One electron on the bare nuclei of C₆H₅F (SMILES Fc1ccccc1)

The 12 nuclei of C₆H₅F are fixed by this idealized Z-matrix, in bohr and degrees:
F1
C2 F1 2.53
C3 C2 2.63 F1 119.5
C4 C3 2.64 C2 119.5 F1 180
C5 C4 2.64 C3 120 C2 0
C6 C5 2.64 C4 120 C3 0
C7 C6 2.64 C5 120 C4 0
H8 C3 2.05 C2 119.5 F1 0
H9 C4 2.05 C3 120 C2 180
H10 C5 2.06 C4 120 C3 180
H11 C6 2.05 C5 120 C4 180
H12 C7 2.05 C2 119.5 F1 0
One nonrelativistic electron in ℝ³ has H = −½Δ − Σ Zᵢ/rᵢ in atomic units. We enclose the deepest levels of this ion, C₆H₅F⁴⁹⁺.

Bounds are rounded outwards (lower ones down, upper ones up). Percentages come from the printed numbers.

Near a nucleus Z, the other 11 attract by Φ + U₁ + U₂ + …, where the multipole Uₗ has the angular mean square (Mₗrˡ)²/(2l+1), so M₁ is the field. Its 1s level should be near e = −Z²/2 − Φ. Distances are shown rounded, but all sums use them unrounded.
F1: Φ = 6/2.53 + 6/4.46 + 2×6/6.86 + 6/7.79 + 6/4.45 + 2×1/4.90 + 2×1/8.52 + 1/9.85 ≈ 8.329, so e ≈ −48.829. The fields, 0.94 from C2, 0.30 from C7, 0.30 from C3, 0.13 from C6 and 7 more, combine to M₁ = 1.88; M₂ = 0.501 and M₃ = 0.160.
C2: Φ = 9/2.53 + 2×6/2.63 + 2×6/4.55 + 6/5.26 + 2×1/4.05 + 2×1/6.41 + 1/7.32 ≈ 12.845, so e ≈ −30.845. The fields, 1.4 from F1, 0.87 from C7, 0.87 from C3, 0.29 from C6 and 7 more, combine to M₁ = 0.232; M₂ = 0.757 and M₃ = 0.370.
C3: Φ = 9/4.46 + 6/2.63 + 6/2.64 + 2×6/4.57 + 6/5.28 + 1/2.05 + 1/4.07 + 1/6.44 + 1/7.33 + 1/6.42 ≈ 11.515, so e ≈ −29.515. The fields, 0.87 from C2, 0.86 from C4, 0.45 from F1, 0.29 from C5 and 7 more, combine to M₁ = 1.47; M₂ = 0.564 and M₃ = 0.246.
C4: Φ = 9/6.86 + 6/4.55 + 2×6/2.64 + 6/4.57 + 6/5.28 + 1/4.09 + 1/2.05 + 1/4.08 + 1/6.43 + 1/7.33 ≈ 10.893, so e ≈ −28.893. The fields, 0.86 from C3, 0.86 from C5, 0.29 from C2, 0.29 from C6 and 7 more, combine to M₁ = 1.53; M₂ = 0.512 and M₃ = 0.245.
C5: Φ = 9/7.79 + 6/5.26 + 2×6/4.57 + 2×6/2.64 + 2×1/6.44 + 2×1/4.07 + 1/2.06 ≈ 10.755, so e ≈ −28.755. The fields, 0.86 from C4, 0.86 from C6, 0.29 from C3, 0.29 from C7 and 7 more, combine to M₁ = 1.53; M₂ = 0.505 and M₃ = 0.241.
C6: Φ = 9/6.86 + 6/4.55 + 6/5.28 + 6/4.57 + 2×6/2.64 + 1/7.33 + 1/6.43 + 1/4.08 + 1/2.05 + 1/4.09 ≈ 10.895, so e ≈ −28.895. The fields, 0.86 from C5, 0.86 from C7, 0.29 from C2, 0.29 from C4 and 7 more, combine to M₁ = 1.53; M₂ = 0.512 and M₃ = 0.245.
C7: Φ = 9/4.45 + 6/2.63 + 2×6/4.57 + 6/5.28 + 6/2.64 + 1/6.42 + 1/7.33 + 1/6.44 + 1/4.07 + 1/2.05 ≈ 11.520, so e ≈ −29.520. The fields, 0.87 from C2, 0.86 from C6, 0.45 from F1, 0.29 from C3 and 7 more, combine to M₁ = 1.47; M₂ = 0.566 and M₃ = 0.246.

Cutting space into disjoint balls and their exterior, with Neumann conditions, lowers every level. For a nucleus alone in a ball of radius d, the slopes of hydrogen's regular s and p solutions at Zd give floors, in units of Z²: F (d = 1.1) has its first two levels above −0.501×81 and −0.142×81; C (d = 0.8) has its first two levels above −0.509×36 and −0.193×36; H (d = 0.6) has no level under −2.557. In C2's ball the others attract by at most Σ Z/(distance − 0.8) ≈ 9/1.73 + 2×6/1.83 + 2×6/3.75 + 6/4.46 + 2×1/3.25 + 2×1/5.61 + 1/6.52, which rounds up to 17.5. The exterior's potential is harmonic, so it is lowest on some ball's surface. For each ball, here are that attraction, the floors under its first two levels, and the floor under the potential on its surface.
ball | others | first | second | surface
F1 | 11.7 | −52.3 | −23.3 | −19.9
C2 | 17.5 | −35.9 | −24.5 | −25.0
C3, C7 | 15.2 | −33.6 | −22.2 | −22.7
C4, C6 | 14.3 | −32.7 | −21.3 | −21.8
C5 | 14.1 | −32.5 | −21.1 | −21.6
H8 (the worst H) | 13.3 | −15.9 | – | −15.0
So at most 7 levels lie under ρ = −25, set by C2's surface, and the ground energy is at least −52.3, against −1250 for the united atom.

With that count, Temple's lower bound lies about σ²/(−25 − e) under the energy of a trial function with variance σ². A plain 1s has σ² ≈ M₁²/Z² + 9M₂²/2Z⁴ + 45M₃²/Z⁶. The factor 1 + Σ Uₗ(1/(lZ²) + r/((l+1)Z)), over l ≤ L, cancels those multipoles and gains about 9M₁²/4Z⁴ + 15M₂²/2Z⁶ + 525M₃²/8Z⁸.
F1: σ² ≈ 1.88²/81 + 0.501²/1458 + 0.160²/11810 ≈ 0.044, and with every remainder bounded it is at most 0.044, costing 0.044/23.8 = 0.0018. Polarizing gains 0.0012 + 3.5×10⁻⁶ + 3.9×10⁻⁸, and leaves σ² ≤ 0.00025, 1.5×10⁻⁵, 1.2×10⁻⁵ for L = 1, 2, 3.
C2: σ² ≈ 0.232²/36 + 0.757²/288 + 0.370²/1037 ≈ 0.0036, and with every remainder bounded it is at most 0.0038, costing 0.0038/5.85 = 0.00065. Polarizing gains 9.3×10⁻⁵ + 9.2×10⁻⁵ + 5.3×10⁻⁶, and leaves σ² ≤ 0.0023, 0.00017, 1.4×10⁻⁵ for L = 1, 2, 3.
C3: σ² ≈ 1.47²/36 + 0.564²/288 + 0.246²/1037 ≈ 0.061, and with every remainder bounded it is at most 0.062, costing 0.062/4.52 = 0.014. Polarizing gains 0.0038 + 5.1×10⁻⁵ + 2.4×10⁻⁶, and leaves σ² ≤ 0.0015, 0.00021, 0.00013 for L = 1, 2, 3.
C4: σ² ≈ 1.53²/36 + 0.512²/288 + 0.245²/1037 ≈ 0.066, and with every remainder bounded it is at most 0.067, costing 0.067/3.89 = 0.017. Polarizing gains 0.0041 + 4.2×10⁻⁵ + 2.3×10⁻⁶, and leaves σ² ≤ 0.0013, 0.00023, 0.00015 for L = 1, 2, 3.
C5: σ² ≈ 1.53²/36 + 0.505²/288 + 0.241²/1037 ≈ 0.066, and with every remainder bounded it is at most 0.067, costing 0.067/3.76 = 0.018. Polarizing gains 0.0041 + 4.1×10⁻⁵ + 2.3×10⁻⁶, and leaves σ² ≤ 0.0013, 0.00023, 0.00015 for L = 1, 2, 3.
C6: σ² ≈ 1.53²/36 + 0.512²/288 + 0.245²/1037 ≈ 0.066, and with every remainder bounded it is at most 0.067, costing 0.067/3.90 = 0.017. Polarizing gains 0.0041 + 4.2×10⁻⁵ + 2.3×10⁻⁶, and leaves σ² ≤ 0.0013, 0.00023, 0.00015 for L = 1, 2, 3.
C7: σ² ≈ 1.47²/36 + 0.566²/288 + 0.246²/1037 ≈ 0.061, and with every remainder bounded it is at most 0.062, costing 0.062/4.52 = 0.014. Polarizing gains 0.0038 + 5.1×10⁻⁵ + 2.4×10⁻⁶, and leaves σ² ≤ 0.0015, 0.00022, 0.00014 for L = 1, 2, 3.

Lehmann's method treats the 7 functions together: if (H−λ)(H−ρ) is negative on the span of m of them, m levels lie between λ and ρ. Terms between sites are bounded by Cauchy–Schwarz. This and Ritz's upper bounds take 1.0 s of interval arithmetic. The table has each level's enclosure without polarization, its widths before rounding as L grows, and the best enclosure.
level | near | L=0 | widths at L=1, 2, 3 | best | width/Φ
1 | F1 | [−48.8312, −48.8293] | 1×10⁻⁵, 5×10⁻⁷, 4×10⁻⁷ | [−48.8305327, −48.8305322] | 6×10⁻⁶%
2 | C2 | [−30.84569, −30.84504] | 0.0004, 3×10⁻⁵, 3×10⁻⁶ | [−30.845241, −30.845237] | 3×10⁻⁵%
3 | C7 | [−29.534, −29.520] | 0.0003, 5×10⁻⁵, 3×10⁻⁵ | [−29.52391, −29.52388] | 0.0003%
4 | C3 | [−29.529, −29.514] | 0.0003, 5×10⁻⁵, 3×10⁻⁵ | [−29.51849, −29.51846] | 0.0003%
5 | C6 | [−28.912, −28.894] | 0.0003, 6×10⁻⁵, 4×10⁻⁵ | [−28.89880, −28.89875] | 0.0005%
6 | C4 | [−28.911, −28.893] | 0.0003, 6×10⁻⁵, 4×10⁻⁵ | [−28.89759, −28.89753] | 0.0006%
7 | C5 | [−28.773, −28.754] | 0.0003, 7×10⁻⁵, 5×10⁻⁵ | [−28.75877, −28.75871] | 0.0006%

Only the rounding of the Z-matrix makes Φ differ within {C3, C7} and {C4, C6}, which symmetry would make equivalent. The C levels spread over at least 2.08, from C2 up to C5. To more digits C6's e is in [−28.8946142, −28.8946141], so level 5 lies between 0.00413 and 0.00419 below it. The balls' −52.3 was 7.1% too low.